Bounds on Li₂H₂⁶⁺ (T shape, R = 1.25 bohr) carried over from other molecules

Two electrons move in the continuum around fixed nuclei: Li(1), Li(2) and H(2) are each a distance R from H(1), with Li(1) and Li(2) opposite and H(2) at right angles to them, where R = 1.25. In atomic units Ĥ = h₁ + h₂ + 1/r₁₂, with h = −∇²/2 − 1/r_H(1) − 3/r_Li(1) − 3/r_Li(2) − 1/r_H(2). Energies omit the nuclear repulsion, 1/1.25 + 2·3/1.25 + 2·3/1.768 + 9/2.5 ≈ 12.594. The point group is C2v, with H(1) at (0, 0, −0.16), Li(1) at (0, 1.25, −0.16), Li(2) at (0, −1.25, −0.16) and H(2) at (0, 0, 1.09). How well do certified results for other charges and sizes bound the energy E of its lowest singlet and triplet, with no new integral?

Bounds are rounded outwards (lower ones down, upper ones up), with L/κ and its weighted sum rounded down and the cost of missing charge up. Percentages come from the printed numbers.

Let another molecule have the certified lower bound L, and fit on some of these centres when enlarged κ times. Scaling gives κT − ΣZ/r + 1/r₁₂ ≥ L/κ with its charges Z, where T is the kinetic energy. Averaging over equivalent placings shares those charges out. From a library of solved molecules of comparable charge and size, a linear program picks some, with weights w that use no more repulsion than Ĥ has (Σw ≤ 1), and leave a share t = 1 − Σwκ ≥ 0 of T. If charges totalling z are missing once w is rounded down, they and tT are bounded like a hydrogenic atom, which costs z²/t for singlets and 5z²/(8t) for triplets. Then E is at least Σ wL/κ less that cost. Each row names a molecule, its charges and the centres that it is put on, and κ is the first two centres' distance here over that in the molecule (rounded up if irrational). The linear program is run with molecules of up to two, three and then four centres, and a run is left out if it closes under a tenth of the remaining gap to the direct upper bound below.

singlets of diatomics | L | κ | Z at H(1) | Z at Li(1) | Z at H(2) | L/κ | w
Li₂⁴⁺ (3, 3) on H(1), H(2) | −11.539 | 1.25/2 = 0.625 | 3 | 0 | 3 | −18.463 | 2/31
Li₂⁴⁺ (3, 3) on Li(1), Li(2) | −10.670 | 2.5/3 = 5/6 | 0 | 3 | 0 | −12.804 | 3/31
Be₂⁶⁺ (4, 4) on Li(1), Li(2) | −18.805 | 2.5/2.5 = 1 | 0 | 4 | 0 | −18.805 | 21/31
B₂⁸⁺ (5, 5) on H(1), H(2) | −34.558 | 1.25/1 = 1.25 | 5 | 0 | 5 | −27.647 | 5/31
weighted sum |  | 1 | 1 | 3 | 1 | −19.6284 | 1

No charge is missing, so E ≥ −19.6284.

singlets of up to three centres | L | κ | Z at H(1) | Z at Li(1) | Z at H(2) | L/κ | w
He₂H³⁺ (2, 1, 2) on Li(1), H(2), Li(2) | −5.669 | 1.767767/2.5 ≈ 0.70711 | 0 | 2 | 1 | −8.018 | 0.25
Be₂Li⁹⁺ (4, 3, 4) on Li(1), H(2), Li(2) | −25.028 | 1.767767/1.25 ≈ 1.41422 | 0 | 4 | 3 | −17.698 | 0.25
Li₂He⁶⁺ (3, 2, 3) on Li(1), H(1), Li(2) | −13.467 | 1.25/1.5 = 5/6 | 2 | 3 | 0 | −16.161 | 0.372
Li₂He⁶⁺ (3, 2, 3) on Li(1), H(1), Li(2) | −16.278 | 1.25/1 = 1.25 | 2 | 3 | 0 | −13.023 | 0.127
weighted sum |  | 0.9990825 | 0.998 | 2.997 | 1 | −14.0949 | 0.999

With z = 0.002 + 2·0.003 and t = 0.0009175, E ≥ −14.0949 − 0.0698 = −14.1647. From above, the library's best singlet trial function for this shape, that of He₂H₂⁴⁺ (1, 2, 2, 1) on H(1), Li(1), Li(2), H(2), with κ = 5/6, has T ≤ 3.293, 1/r₁₂ ≤ 0.494 and Σ1/r ≥ 1.766 at H(1), 2.104 at Li(1)/Li(2) and 1.137 at H(2), so E ≤ 3.293/(5/6)² + (0.494 − 1.766 − 6·2.104 − 1.137)/(5/6) ≤ −13.297.

triplets of diatomics | L | κ | Z at H(1) | Z at Li(1) | Z at H(2) | L/κ | w
Be₂⁶⁺ (4, 4) on Li(1), Li(2) | −18.805 | 2.5/2.5 = 1 | 0 | 4 | 0 | −18.805 | 0.75
B₂⁸⁺ (5, 5) on H(1), H(2) | −34.001 | 1.25/1 = 1.25 | 5 | 0 | 5 | −27.201 | 0.2
weighted sum |  | 1 | 1 | 3 | 1 | −19.5440 | 0.95

No charge is missing, so E ≥ −19.5440.

triplets of up to three centres | L | κ | Z at H(1) | Z at Li(1) | Z at H(2) | L/κ | w
He₂H³⁺ (2, 1, 2) on Li(1), H(2), Li(2) | −5.666 | 1.767767/2.5 ≈ 0.70711 | 0 | 2 | 1 | −8.013 | 0.331
Be₂Li⁹⁺ (4, 3, 4) on Li(1), H(2), Li(2) | −24.965 | 1.767767/1.25 ≈ 1.41422 | 0 | 4 | 3 | −17.653 | 0.222
Li₂He⁶⁺ (3, 2, 3) on Li(1), H(1), Li(2) | −13.458 | 1.25/1.5 = 5/6 | 2 | 3 | 0 | −16.150 | 0.337
Be₂Li⁹⁺ (4, 3, 4) on Li(1), H(1), Li(2) | −28.916 | 1.25/0.8 = 1.5625 | 3 | 4 | 0 | −18.507 | 0.108
weighted sum |  | 11971123/12000000 | 0.998 | 2.993 | 0.997 | −14.0126 | 0.998

With z = 0.002 + 2·0.007 + 0.003 and t = 28877/12000000, E ≥ −14.0126 − 0.0938 = −14.1064. From above, the library's best triplet trial function for this shape, that of He₂H₂⁴⁺ (1, 2, 2, 1) on H(1), Li(1), Li(2), H(2), with κ = 5/6, has T ≤ 3.815, 1/r₁₂ ≤ 0.402 and Σ1/r ≥ 1.600 at H(1), 2.248 at Li(1)/Li(2) and 1.063 at H(2), so E ≤ 3.815/(5/6)² + (0.402 − 1.600 − 6·2.248 − 1.063)/(5/6) ≤ −13.405.

Solving this system directly shows the losses. In brackets is each bound's distance from the direct upper bound, relative to the ionization energy (the ion's ground energy, from a separate trial function, less this level's upper bound: −7.200 + 13.846 = 6.646 for ¹A₁, −7.200 + 13.830 = 6.630 for ³B₂):

spin | direct enclosure | direct, without electron repulsion | carried lower bounds | carried upper bound
singlet | [−13.8460646, −13.8460228] | −14.416 (8.6%) | −19.6284 (87%), −14.1647 (4.8%) | −13.297 (8.3%)
triplet | [−13.83039193, −13.83038383] | −14.282 (6.8%) | −19.5440 (86%), −14.1064 (4.2%) | −13.405 (6.4%)